Testing a trial state with one node for a well between two plateaus

(a) A particle on the line has H = −d²/dx² + V with V = (1/4) tanh³x + 12 tanh²x + tanh x (ħ²/2m = 1). E₀ < E₁ < … are its levels. Put t = tanh x ∈ (−1, 1), so that t′ = 1 − t² and V = t³/4 + 12t² + t, which tends to 43/4 on the left and 53/4 on the right. The state ψ = (1/5 + t)φ with φ = sech³x has as many nodes as the eigenfunction of E₁, and mean energy C. Prove or refute the claim E₁ ≤ C.
(b) A particle on the line has H = −d²/dx² + V with V = 4 tanh³x + 12 tanh²x + tanh x (ħ²/2m = 1). Put t = tanh x ∈ (−1, 1), so that t′ = 1 − t² and V = 4t³ + 12t² + t, which tends to 7 on the left and 17 on the right. The state ψ = (1/4 + t)φ with φ = sech³x has as many nodes as the eigenfunction of E₁, and mean energy C. The rest is as in (a).

Bounds are rounded outwards (lower ones down, upper ones up), and C is rounded towards E₁. Gaps and percentages come from the rounded numbers as printed.

(a) The variational principle covers the trial state only if it is orthogonal to the exact lowest state. Here ψ′/φ = −4t² − 3t/5 + 1. Averaging over the normalized φ², (n + 6)⟨tⁿ⁺¹⟩ = n⟨tⁿ⁻¹⟩, so ⟨t⟩ = 0, ⟨t²⟩ = 1/7, ⟨t³⟩ = 0, ⟨t⁴⟩ = 1/21 and ⟨t⁵⟩ = 0. Then
  norm = ⟨t² + 2t/5 + 1/25⟩ = 1/7 + 1/25 = 32/175
  kinetic = ⟨16t⁴ + 24t³/5 − 191t²/25 − 6t/5 + 1⟩ = 16/21 − 191/175 + 1 = 352/525
  potential = ⟨t⁵/4 + 121t⁴/10 + 581t³/100 + 22t²/25 + t/25⟩ = 121/210 + 22/175 = 737/1050
so C = (352/525 + 737/1050)/(32/175) = 1441/192 < 7.5053.

Let ξ = P exp(−∫W dx) have one node. States that vanish at ξ's node form a subspace of codimension one, on which Barta's argument works on each side, so E₁ ≥ inf U with U = Hξ/ξ = V + W′ − W² + (2WP′ − P″)/P. W is chosen to cancel the pole, and primes mean d/dx. Take P = t + 1/10 and W = 2t + 3/10. Then
  2WP′ − P″ = −6t³ − 3t²/5 + 6t + 3/5 = (6 − 6t²)(t + 1/10)
  V + W′ − W² = t³/4 + 6t² − t/5 + 191/100
  U = t³/4 − t/5 + 791/100
  U − 47/6 = t³/4 − t/5 + 23/300 = (1/4)(t − 1/2)²(t + 1) + (17/1200 − t/80) ≥ 0
so E₁ ≥ 47/6 > 7.8333. That exceeds C, so the claim is false.

A second Ritz value is always an upper bound. Take φ = e^(−x/4) sech²x and the orthogonal χ = (t + 1/8)φ. Matrix elements are taken as (g, Hh) = ∫(g′h′ + Vgh). Averaging over the normalized φ², (n + 4)⟨tⁿ⁺¹⟩ = n⟨tⁿ⁻¹⟩ − (1/2)⟨tⁿ⟩, so ⟨t⟩ = −1/8, ⟨t²⟩ = 17/80, ⟨t³⟩ = −19/320, ⟨t⁴⟩ = 61/640 and ⟨t⁵⟩ = −73/2048. Then
  (φ, Hφ) = ⟨t³/4 + 16t² + 2t + 1/16⟩ = −19/1280 + 17/5 − 1/4 + 1/16 = 4093/1280
  (φ, Hχ) = ⟨t⁴/4 + 577t³/32 + 17t²/4 − 27t/16 − 31/128⟩ = 61/2560 − 10963/10240 + 289/320 + 27/128 − 31/128 = −1791/10240
  (χ, Hχ) = ⟨t⁵/4 + 337t⁴/16 + 1793t³/256 − 41t²/8 − 61t/64 + 961/1024⟩ = −73/8192 + 20557/10240 − 34067/81920 − 697/640 + 61/512 + 961/1024 = 127083/81920
  ‖χ‖² = ⟨t² + t/4 + 1/64⟩ = 17/80 − 1/32 + 1/64 = 63/320
The Ritz values solve (E − 4093/1280)(E − 42361/5376) = 356409/2293760, so E₀ ≤ 148879/26880 − √((31463/13440)² + 356409/2293760) < 3.1648 and E₁ ≤ 148879/26880 + √((31463/13440)² + 356409/2293760) < 7.9127.

So 7.8333 ≤ E₁ ≤ 7.9127, a gap of 1.6% of the spacing E₁ − E₀ (4.94). Numerically (uncertified) E₁ ≈ 7.90961. On the same scale the lower bound misses it by 1.5%, and the upper by 0.063%.

(b) Here ψ′/φ = −4t² − 3t/4 + 1. Averaging over the normalized φ², (n + 6)⟨tⁿ⁺¹⟩ = n⟨tⁿ⁻¹⟩, so ⟨t⟩ = 0, ⟨t²⟩ = 1/7, ⟨t³⟩ = 0, ⟨t⁴⟩ = 1/21 and ⟨t⁵⟩ = 0. Then
  norm = ⟨t² + t/2 + 1/16⟩ = 1/7 + 1/16 = 23/112
  kinetic = ⟨16t⁴ + 6t³ − 119t²/16 − 3t/2 + 1⟩ = 16/21 − 17/16 + 1 = 235/336
  potential = ⟨4t⁵ + 14t⁴ + 29t³/4 + 5t²/4 + t/16⟩ = 2/3 + 5/28 = 71/84
so C = (235/336 + 71/84)/(23/112) = 173/23 > 7.521.

The Rosen–Morse potential V₀ = 999t²/100 + 27t/10 has levels eₙ = 999/100 − (27/10 − n)² − (729/400)/(27/10 − n)² while 27/10 − n > 3√15/10, and a continuum from 729/100. Since
  V − V₀ + 5/16 = 4t³ + 201t²/100 − 17t/10 + 5/16 = 4(t − 1/4)²(t + 1) + (1/100)(t + 5/2)² ≥ 0
min–max gives E₁ ≥ 37393/5780 − 5/16 = 142347/23120.

Take φ = e^(−x) (sech x)^(3/2) and the orthogonal χ = (t + 2/3)φ. Averaging over the normalized φ², (n + 3)⟨tⁿ⁺¹⟩ = n⟨tⁿ⁻¹⟩ − 2⟨tⁿ⟩, so ⟨t⟩ = −2/3, ⟨t²⟩ = 7/12, ⟨t³⟩ = −1/2, ⟨t⁴⟩ = 11/24 and ⟨t⁵⟩ = −5/12. Then
  (φ, Hφ) = ⟨4t³ + 57t²/4 + 4t + 1⟩ = −2 + 133/16 − 8/3 + 1 = 223/48
  (φ, Hχ) = ⟨4t⁴ + 221t³/12 + 29t²/2 + 13t/6 − 1/3⟩ = 11/6 − 221/24 + 203/24 − 13/9 − 1/3 = −25/36
  (χ, Hχ) = ⟨4t⁵ + 283t⁴/12 + 259t³/9 + 9t² − 8t/9 + 1/9⟩ = −5/3 + 3113/288 − 259/18 + 21/4 + 16/27 + 1/9 = 611/864
  ‖χ‖² = ⟨t² + 4t/3 + 4/9⟩ = 7/12 − 8/9 + 4/9 = 5/36
The Ritz values solve (E − 223/48)(E − 611/120) = 125/36, so E₀ ≤ 779/160 − √((107/480)² + 125/36) < 2.993 and E₁ ≤ 779/160 + √((107/480)² + 125/36) < 6.746. That is less than C, so the claim is true here.

So 6.156 ≤ E₁ ≤ 6.746, a gap of 15% of the spacing E₁ − E₀ (3.90). Numerically (uncertified) E₁ ≈ 6.7197. On the same scale the lower bound misses it by 14%, and the upper by 0.67%.